Lowest level of a quantum-well structure with 150 meV barriers

In this cross-section the outer rectangles reach to infinity. The inner columns are 6, 3 and 8 nm wide, and the inner rows, from the top, 4 and 4 nm high.

  1    2   [3]   4    5
 [6]  [7]  [8]  [9]  10
 11  [12]  13  [14] [15]
 16   17   18   19   20

Brackets mark the well material, with V = 0 and effective mass m = 0.067. Elsewhere V = 150 meV and m = 0.084. Bound the lowest level E of −∇·c∇ + V in the plane, where c = (38.1/m) meV·nm², and its binding energy below the continuum of the quantum wells. Then bound the probabilities of some well-occupied rectangles.

Bounds, including those on the binding energy and probabilities, are rounded outwards (lower ones down, upper ones up). Gaps, binding energies and the probabilities' ranges come from the printed bounds.

In meV and nm, c = 568.7 in the well and 453.6 outside. Motion along any one column or row costs at least that line's one-dimensional lowest level ε.

line | well widths | ε ≥
column 1, 6, 11, 16 | 4 nm | 75.2
column 2, 7, 12, 17 | 8 nm | 36.1
column 3, 8, 13, 18 | unbounded | 0
column 4, 9, 14, 19 | 8 nm | 36.1
column 5, 10, 15, 20 | 4 nm | 75.2
row 1, 2, 3, 4, 5 | 3 nm | 93.3
row 6, 7, 8, 9, 10 | unbounded | 0
row 11, 12, 13, 14, 15 | 6 nm and unbounded | 0
row 16, 17, 18, 19, 20 | no well | 150

The outermost lines put the continuum's edge between 75.2316 and 75.2317. With ε as the potential along the other axis, and the smaller c throughout, the adiabatic bound is E ≥ 33.4 by columns and 30.3 by rows. Hard walls around an 8×8 nm rectangle give E ≤ 568.7×π²/32 ≤ 175.5, too high to show binding.

Hersch's method gives each shared border its own number p, and adds p∫ψ² over that border to the energy on one side and −p∫ψ² on the other, which changes nothing in total. Each rectangle then separates into intervals with these Robin coefficients at their ends (c∂ψ/∂n + pψ = 0), and E is at least the lowest rectangle's level. The table gives each interval's two coefficients and its ground state, with rounded constants and coordinates measured within the rectangle, and adds up the exact levels, each rounded down.

rectangle | x ends: ground state | y ends: ground state | level ≥
1 | (open, −46): exp(0.101x) | (−206, open): exp(−0.454y) | 150 − 4.7 − 93.6 = 51.7
2 | (46, −132): cosh(0.299x + 0.35) | (−162, open): exp(−0.357y) | 150 − 40.6 − 57.9 = 51.5
3 | (132, 106): cos(0.355x − 0.58) | (−108, open): exp(−0.190y) | 71.4 − 20.6 = 50.8
4 | (−106, 114): sinh(0.233(8−x) + 1.6) | (−184, open): exp(−0.406y) | 150 − 24.7 − 74.7 = 50.6
5 | (−114, open): exp(−0.251x) | (−178, open): exp(−0.392y) | 150 − 28.7 − 69.9 = 51.4
6 | (open, −102): exp(0.179x) | (132, 206): cos(0.348y − 0.59) | −18.3 + 68.9 = 50.6
7 | (102, −20): sin(0.117x + 0.58) | (48, 162): cos(0.275y − 0.30) | 7.7 + 43.0 = 50.7
8 | (20, −14): cos(0.0512x − 0.60) | (116, 108): cos(0.295y − 0.61) | 1.4 + 49.3 = 50.7
9 | (14, 164): sin(0.155(8−x) + 0.49) | (18, 184): cos(0.256y − 0.12) | 13.5 + 37.2 = 50.7
10 | (−164, open): exp(−0.362x) | (−138, 178): sinh(0.296(4−y) + 0.99) | 150 − 59.3 − 39.9 = 50.8
11 | (open, −168): exp(0.370x) | (156, −132): sinh(0.286y + 1.2) | 150 − 62.3 − 37.0 = 50.7
12 | (168, 82): cos(0.239x − 0.89) | (236, −48): sin(0.181y + 0.41) | 32.4 + 18.5 = 50.9
13 | (−82, −108): cosh(0.396x − 0.49) | (152, −116): sinh(0.245y + 0.93) | 150 − 71.2 − 27.2 = 51.6
14 | (108, 104): cos(0.192x − 0.78) | (226, −18): sin(0.228y + 0.52) | 21.0 + 29.5 = 50.5
15 | (−104, open): exp(−0.183x) | (204, 138): cos(0.351y − 0.80) | −19.1 + 69.8 = 50.7
16 | (open, −144): exp(0.317x) | (open, −156): exp(0.344y) | 150 − 45.8 − 53.7 = 50.5
17 | (144, 52): cos(0.233x − 0.94) | (open, −236): exp(0.520y) | 150 + 24.5 − 122.8 = 51.7
18 | (−52, −80): cosh(0.325x − 0.37) | (open, −152): exp(0.335y) | 150 − 48.0 − 51.0 = 51.0
19 | (80, 58): cos(0.177x − 0.79) | (open, −226): exp(0.498y) | 150 + 14.1 − 112.7 = 51.4
20 | (−58, open): exp(−0.128x) | (open, −204): exp(0.450y) | 150 − 7.5 − 91.8 = 50.7

Hence E ≥ 50.5, set by rectangles 14 and 16. Subdividing tightens this. Each row below uses the optimal p on its grid for the lower bound, and Rayleigh–Ritz with piecewise biquadratic functions for the upper one. Those end in exponential tails.

parts per inner side | per open side | numbers p | lower | upper | gap/binding | time
1 | 1 | 31 | 50.88 | 53.99 | 14% | 6 ms
2 | 2 | 142 | 51.94 | 52.56 | 2.7% | 20 ms
4 | 4 | 604 | 52.25 | 52.39 | 0.61% | 50 ms
8 | 8 | 2488 | 52.342 | 52.378 | 0.16% | 0.3 s
16 | 17 | 10676 | 52.3677 | 52.3765 | 0.039% | 0.9 s

It binds by 22.8551 to 22.8640 meV (the table divides by the first), where the adiabatic bound allows 41.9 and the certificate 24.8.

Add a potential ±v where the ground state has probability P. As a trial state it gives E(±v) ≤ E ± vP, so with E ≤ 52.3765, Hersch's lower bounds on E(+v) and E(−v) confine P.

place | v | E(+v) ≥ | E(−v) ≥ | proved range of P | best trial state
9 | 2 | 52.7920 | 51.8765 | 20.7% to 25.0% | 22.9%
14 | 2 | 52.7212 | 51.9462 | 17.2% to 21.6% | 19.4%
7 | 2 | 52.5946 | 52.0773 | 10.9% to 15.0% | 12.9%
8 | 5 | 52.8408 | 51.8208 | 9.2% to 11.2% | 10.2%
the barrier | 5 | 53.1418 | 51.5212 | 15.3% to 17.2% | 16.2%